Lower bounds from smaller clusters, for charges (−2, +2, −3, +3) of masses (3, 2, 1.5, 1)

Four point charges move in continuous three-dimensional space, with H = Σ pᵢ²/2mᵢ + Σᵢ<ⱼ qᵢqⱼ/rᵢⱼ and ħ = 1. Particles 1 to 4 have charges −2, +2, −3, +3 and masses 3, 2, 1.5, 1. E is the bottom of the spectrum, at zero total momentum. Labels such as 12 name groups of particles. Bound E by splitting H.

Bounds are rounded outwards (lower ones down, upper ones up), with each ν in the sums over pairs rounded down. Gaps, and percentages of them, come from the printed numbers.

If H is split into pieces, E is at least the sum of their ground energies. An attraction −g/r with kinetic energy νk²/2, where the momentum k is conjugate to the separation, has the ground energy −g²/(2ν). An isolated pair has ν = 1/mᵢ + 1/mⱼ:
attracting pairs | g | ν | energy alone
12 | 4 | 5/6 | −9.6
14 | 6 | 4/3 | −13.5
23 | 6 | 7/6 | −108/7
34 | 9 | 5/3 | −24.3

Drop the repulsions (13, 24) and divide each particle's kinetic energy equally among its attractions. Rounded down, the pairs get ν₁₂ = 5/12; ν₁₄ = 2/3; ν₂₃ = 7/12; ν₃₄ = 5/6, so E ≥ −½[16/(5/12) + 36/(2/3) + 36/(7/12) + 81/(5/6)] ≥ −125.66. Better, particle 1 gives 0.5 to 12 and 0.5 to 14; 2 gives 0.47 to 12 and 0.53 to 23; 3 gives 0.5 to 23 and 0.5 to 34; 4 gives 0.43 to 14 and 0.57 to 34. Then ν₁₂ = 0.4016; ν₁₄ = 0.5966; ν₂₃ = 0.5983; ν₃₄ = 0.9033, and E ≥ −½[16/0.4016 + 36/0.5966 + 36/0.5983 + 81/0.9033] ≥ −125.02.

At zero total momentum p₁ can be eliminated, and any combination Σcₙpₙ with cⱼ − cᵢ = 1 (and c₁ = 0) is conjugate to the separation of i and j. A semidefinite program picks
k₁₂ = p₂ + 0.54p₃ + 0.38p₄, ν₁₂ = 0.549
k₁₄ = 0.33p₂ + 0.51p₃ + p₄, ν₁₄ = 0.884
k₂₃ = −0.43p₂ + 0.57p₃ + 0.2p₄, ν₂₃ = 0.85
k₃₄ = −0.14p₂ − 0.5p₃ + 0.5p₄, ν₃₄ = 1.311
To three decimals, Σνk² is 0.828p₂² + 0.994p₃² + 1.325p₄² + 0.657p₂·p₃ + 0.671p₂·p₄ + 0.665p₃·p₄, and twice the kinetic energy is 0.833p₂² + p₃² + 1.333p₄² + 0.667p₂·p₃ + 0.667p₂·p₄ + 0.667p₃·p₄. Unrounded, the latter minus the former is positive semidefinite. So E ≥ −½[16/0.549 + 36/0.884 + 36/0.85 + 81/1.311] ≥ −87.01.

A triple can also keep part of a repulsion. Each takes a positive part of the kinetic form, which fixes its three ν (rounded here, with their shares of the isolated values; the rest of each is spent in triples that lack that pair). Its energy is at least inf (hφ)/φ for its Hamiltonian h and any φ > 0 (Barta). Here log φ is a polynomial of 255 terms in compactified distances, and Bernstein expansions verify the infimum. With optimized shares:
124: potential −1.68/r₁₂ − 1.5/r₁₄ + 1.56/r₂₄, with ν₁₂ = 0.3217 (39%), ν₁₄ = 0.3039 (23%), ν₂₄ = 0.0393 (2.6%). Its pair 12 alone would have −4.387, and the triple is above −4.612.
123: potential −2.32/r₁₂ − 1.86/r₂₃ + 1.86/r₁₃, with ν₁₂ = 0.4678 (56%), ν₂₃ = 0.3845 (33%), ν₁₃ = 0.0421 (4.2%). Its pair 12 alone would have −5.753, and the triple is above −6.303.
234: potential −4.14/r₂₃ − 4.5/r₃₄ + 4.44/r₂₄, with ν₂₃ = 0.7402 (63%), ν₃₄ = 0.7863 (47%), ν₂₄ = 0.1461 (9.7%). Its pair 34 alone would have −12.88, and the triple is above −13.306.
134: potential −4.5/r₁₄ − 4.5/r₃₄ + 4.14/r₁₃, with ν₁₄ = 0.9541 (72%), ν₃₄ = 0.8673 (52%), ν₁₃ = 0.0842 (8.4%). Its pair 34 alone would have −11.67, and the triple is above −13.437.
So E ≥ −4.612 − 6.303 − 13.306 − 13.437 ≥ −37.66.

From above, 200 correlated Gaussians give E ≤ −34.19, in ball arithmetic. Relative to that energy:
pieces | E ≥ | gap | seconds
pairs, equal shares | −125.66 | 268% | –
pairs, tuned shares | −125.02 | 266% | –
pairs, mixed momenta | −87.01 | 154% | 0.03
triples | −37.66 | 10% | 77
Thus −37.66 ≤ E ≤ −34.19, from the row for triples. Triples close 93% of the gap that pairs leave.

The rest is uncertified. The triples' own trial energies add up to −37.50, so up to about 4.6% of their gap comes from bounding them, and the rest from the splitting. With the repulsions dropped, the best triples would give about −84.0. In the Gaussian state the repulsion is 12.0 (13) and 11.9 (24), or 45% of the pairs' gap of 52.82. Each triple's mean in that state exceeds its bound. The last column is the loss, relative to |E|, of the best splitting without that triple and its copies.
triple | mean | excess, over all copies | loss without it
124 | −4.040 | 0.572 | 2.7%
123 | −5.727 | 0.576 | 4.8%
234 | −12.175 | 1.131 | 30%
134 | −12.258 | 1.179 | 33%

The relaxations' optimal ⟨1/r⟩, beside the Gaussian state's:
pairs | coupling | pairs' optimum | triples' optimum | Gaussians
12 | −4 | 7.29 | 4.2 | 4.25
13 | +6 | dropped | 2.3 | 2.00
14 | −6 | 6.79 | 3.6 | 2.49
23 | −6 | 7.06 | 3.8 | 2.65
24 | +6 | dropped | 2.1 | 1.98
34 | −9 | 6.86 | 4.5 | 4.93